Bound states of a tree with four attractive vertices and four leads

The wires are AB, CE, DF, FH, FI, HK of length 1; BC, BD, DG, IJ of length 2. Half-infinite leads start at B, C, E and I. A continuous ψ has the energy ∫ψ′² + Σαψ(vertex)², with α = −2 at A, E, F and I; α = 0 at B, C, D and G; α = 1 at H, J and K. Count the levels λ = −κ² below the continuum, and bound them.

Bounds on λ and κ are rounded outwards (lower ones down, upper ones up), and for the supersolution κ coth κℓ is rounded down and κ/sinh κℓ up. Percentages and factors come from the printed bounds, and are rounded up.

For given vertex values, named after the vertices, the least energy is approached with ψ linear on the wires and nearly constant on the leads:

−A² + 2B² + 3C²/2 + 2D² − E² + F² + G²/2 + 3H² − I²/2 + 3J²/2 + 2K² − 2AB − BC − BD − 2CE − 2DF − DG − 2FH − 2FI − 2HK − IJ
= −(A + B)² − (E + C)² + (5/2)(C − B/5)² + (29/10)(B − 5D/29)² + (1/2)(G − D)² + (41/29)(D − 29F/41)² + (3/2)(J − I/3)² − (2/3)(I + 3F/2)² + (147/82)(F − 82H/147)² + (359/147)(H − 147K/359)² + (571/359)K².

With three negative squares, there are exactly three negative levels.

Cutting every wire at its midpoint lowers all levels, and forcing ψ = 0 at a vertex's neighbours raises the lowest. Either way, each attractive vertex is left at the centre of a star, whose κ solves one equation.

vertex | cut star | pinned star
A | κ[tanh(κ/2)] = 2, κ ≤ 2.4 | κ[coth(κ)] = 2, κ ≥ 1.91
E | κ[1 + tanh(κ/2)] = 2, κ ≤ 1.279 | κ[1 + coth(κ)] = 2, κ ≥ 0.796
F | κ[3 tanh(κ/2)] = 2, κ ≤ 1.223 | unbound: Σ1/ℓ = 3 ≥ 2
I | κ[1 + tanh(κ/2) + tanh(κ)] = 2, κ ≤ 0.926 | κ[1 + coth(κ) + coth(2κ)] = 2, κ ≥ 0.368

So −5.76 ≤ λ₁ ≤ −3.64.

For given vertex values, the least energy plus κ²∫ψ² is a quadratic form. Its matrix Q has the diagonal α + κ×(leads) + Σκ coth κℓ and the off-diagonals −κ/sinh κℓ. At κ = 1.97, (κ coth κℓ, κ/sinh κℓ) is (2.048, 0.561) for ℓ = 1; (1.971, 0.077) for ℓ = 2. Rounded down and applied to (24, 2, 1, 1, 1, 1, 1, 1, 1, 1, 1), Q gives

A: 0.048×24 − 0.561×2 = 0.03
B: 7.960×2 − 0.561×24 − 0.077×(1 + 1) = 2.302
C: 5.989×1 − 0.077×2 − 0.561×1 = 5.274
D: 5.990×1 − 0.077×(2 + 1) − 0.561×1 = 5.198
E: 2.018×1 − 0.561×1 = 1.457
F: 4.144×1 − 0.561×(1 + 1 + 1) = 2.461
G: 1.971×1 − 0.077×1 = 1.894
H: 5.096×1 − 0.561×(1 + 1) = 3.974
I: 3.989×1 − 0.561×1 − 0.077×1 = 3.351
J: 2.971×1 − 0.077×1 = 2.894
K: 3.048×1 − 0.561×1 = 2.487

Such a positive vector with no negative row (a supersolution) makes Q positive semidefinite, so λ₁ ≥ −3.8809. In general Q has one negative pivot for each level below −κ². Take the pivots from A to K.

At κ = 1.961 they are 0.040, 0.046, 5.83, 5.83, 1.95, 4.07, 1.96, 5.00, 3.88, 2.96, 2.98, and at 1.96 the negative one is B's −0.14, so −3.8456 ≤ λ₁ ≤ −3.8416.
At κ = 0.95 they are −0.716, 5.26, 3.21, 3.25, 0.0017, 1.62, 0.964, 3.11, 0.697, 1.87, 2.02, and at 0.949 the negative ones are A's −0.72 and E's −0.00019, so −0.9025 ≤ λ₂ ≤ −0.9006.
At κ = 0.791 they are −0.800, 4.73, 2.83, 2.90, −0.297, 1.32, 0.813, 2.78, 0.088, 0.547, 0.309, and at 0.79 the negative ones are A's −0.80, E's −0.30 and K's −0.023, so −0.6257 ≤ λ₃ ≤ −0.6241.

Against those upper bounds, κ² of the deepest cut stars overstates the binding energies by at most 50%, 82% and a factor of 2.4, and the supersolution, with κ set just above the numerical ground state's, overstates the first by at most 1.1%.